Binary alloy on the three-layer bcc(100) film, with V₁, V₂, ε_A and ε_B

The infinite three-layer bcc(100) film consists of the integer points (x, y, z) with x ≡ y ≡ z mod 2 and z = 0, 2 (type A) or 1 (type B), with metric R² = x² + y² + z². Each site has an occupation n = 0 or 1, and H = Σ V nᵢnⱼ, counting each pair once, with couplings labelled by symmetry class. A solute atom also costs ε_A on type A and ε_B on type B. A solute atom has n = 1, and a host atom n = 0.

class | R² | example | pairs per site
1 | 3 | (0,0,0) to (1,1,1), A–B | 8/3
2 | 4 | (0,0,0) to (2,0,0), A–A, Δz = 0 | 4/3

Bound the least energy per site E₀ at each concentration θ from 0 to 1, for (V₁, V₂, ε_A, ε_B) = (4, 4, 0, 3), (6, 5, 6, 0) and (12, 4, 3, 0).

With spatial averages θ = ⟨n⟩ and P = ⟨nᵢnⱼ⟩, the energy per site is E = (8/3)V₁P₁ + (4/3)V₂P₂ + (2/3)ε_A θ_A + (1/3)ε_B θ_B. An inequality that holds in every state of a small cluster can be averaged over all the cluster's symmetry images. That makes it a linear constraint on these moments in any configuration, periodic or not. Below, a, b, c, … are the values on a cluster's sites, in order, and brackets give the classes of their pairs. Coexisting domains of two structures attain the chord between their points (θ, E). Kanamori's method proves a chord to be E₀ by writing E minus the chord as a sum of nonnegative terms. Overall θ = (2θ_A + θ_B)/3.

For (4, 4, 0, 3), E = θ_B + (32/3)P₁ + (16/3)P₂. A search of periodic cells suggests these structures, with moments (θ_A, θ_B, P₁, P₂):
I: the pure host; (0, 0, 0, 0); θ = 0, E = 0
II: solute atoms only where x + y + z ≡ 0 mod 4 (6-site cell); (1/2, 0, 0, 0); θ = 1/3, E = 0
III: solute atoms on type A and host atoms on type B; (1, 0, 0, 1); θ = 2/3, E = 16/3
IV: the pure solute; (1, 1, 1, 1); θ = 1, E = 17

Chord I–II is exact, as E = θ_B + (32/3)P₁ + (16/3)P₂ ≥ 0.
On the triangle a (0,0,0), b (2,0,0), c (1,1,1) [types AAB; ac, bc in class 1; ab in 2], the integer N = a+b+c has ⟨N⟩ = 2θ_A + θ_B and ⟨N²⟩ = 2θ_A + θ_B + 4P₁ + 2P₂, so (N−1)(N−2) ≥ 0 gives L₁ = 1 − 2θ_A − θ_B + 2P₁ + P₂ ≥ 0.
Chord II–III is exact, as E − (16θ − 16/3) = (16/3)L₁ + θ_B ≥ 0.
On (0,0,0), (2,0,0) [types AA; in class 2], L₂ = ⟨(1−a)(1−b)⟩ = 1 − 2θ_A + P₂ ≥ 0.
On (0,0,0), (1,1,1) [types AB; in class 1], L₃ = ⟨(1−a)(1−b)⟩ = 1 − θ_A − θ_B + P₁ ≥ 0.
Chord III–IV is exact, as E − (35θ − 18) = (16/3)L₂ + (32/3)L₃ + 2(1 − θ_A) ≥ 0.

The formation energies E − 17θ are −17/3 (II) and −6 (III). A linear program at fixed θ also bounds E₀, starting from the range that the one-site moments leave each term alone (Fréchet's inequalities). At the θ of II and III these already give E₀ ≥ 0 and 16/3, which they attain. The L add nothing there.

For (6, 5, 6, 0), E = 4θ_A + 16P₁ + (20/3)P₂. The candidates are:
I: θ = 0, E = 0
V: host atoms on type A and solute atoms on type B; (0, 1, 0, 0); θ = 1/3, E = 0
VI: host atoms only where 2x + 2y + z ≡ 0, 2 mod 8 (6-site cell); (1/2, 1, 1/2, 0); θ = 2/3, E = 10
IV: θ = 1, E = 80/3

Chord I–V is exact, as E = 4θ_A + 16P₁ + (20/3)P₂ ≥ 0.
Chord V–VI is exact, as E − (30θ − 10) = (20/3)L₁ + (8/3)L₃ + (2/3)(1 − θ_B) ≥ 0.
Chord VI–IV is exact, as E − (50θ − 70/3) = (20/3)L₂ + 16L₃ + (2/3)(1 − θ_B) ≥ 0.
The formation energies E − (80/3)θ are −80/9 (V) and −70/9 (VI).

For (12, 4, 3, 0), E = 2θ_A + 32P₁ + (16/3)P₂. The candidates are:
I: θ = 0, E = 0
V: θ = 1/3, E = 0
III: θ = 2/3, E = 22/3
IV: θ = 1, E = 118/3

Chord I–V is exact, as E = 2θ_A + 32P₁ + (16/3)P₂ ≥ 0.
Chord V–III is exact, as E − (22θ − 22/3) = (16/3)L₁ + 2L₃ + (58/3)P₁ ≥ 0.
Chord III–IV is exact, as E − (96θ − 170/3) = (16/3)L₂ + 32L₃ + (58/3)(1 − θ_A) ≥ 0.
The formation energies E − (118/3)θ are −118/9 (V) and −170/9 (III).

The searches whose results were kept took 0.3 s.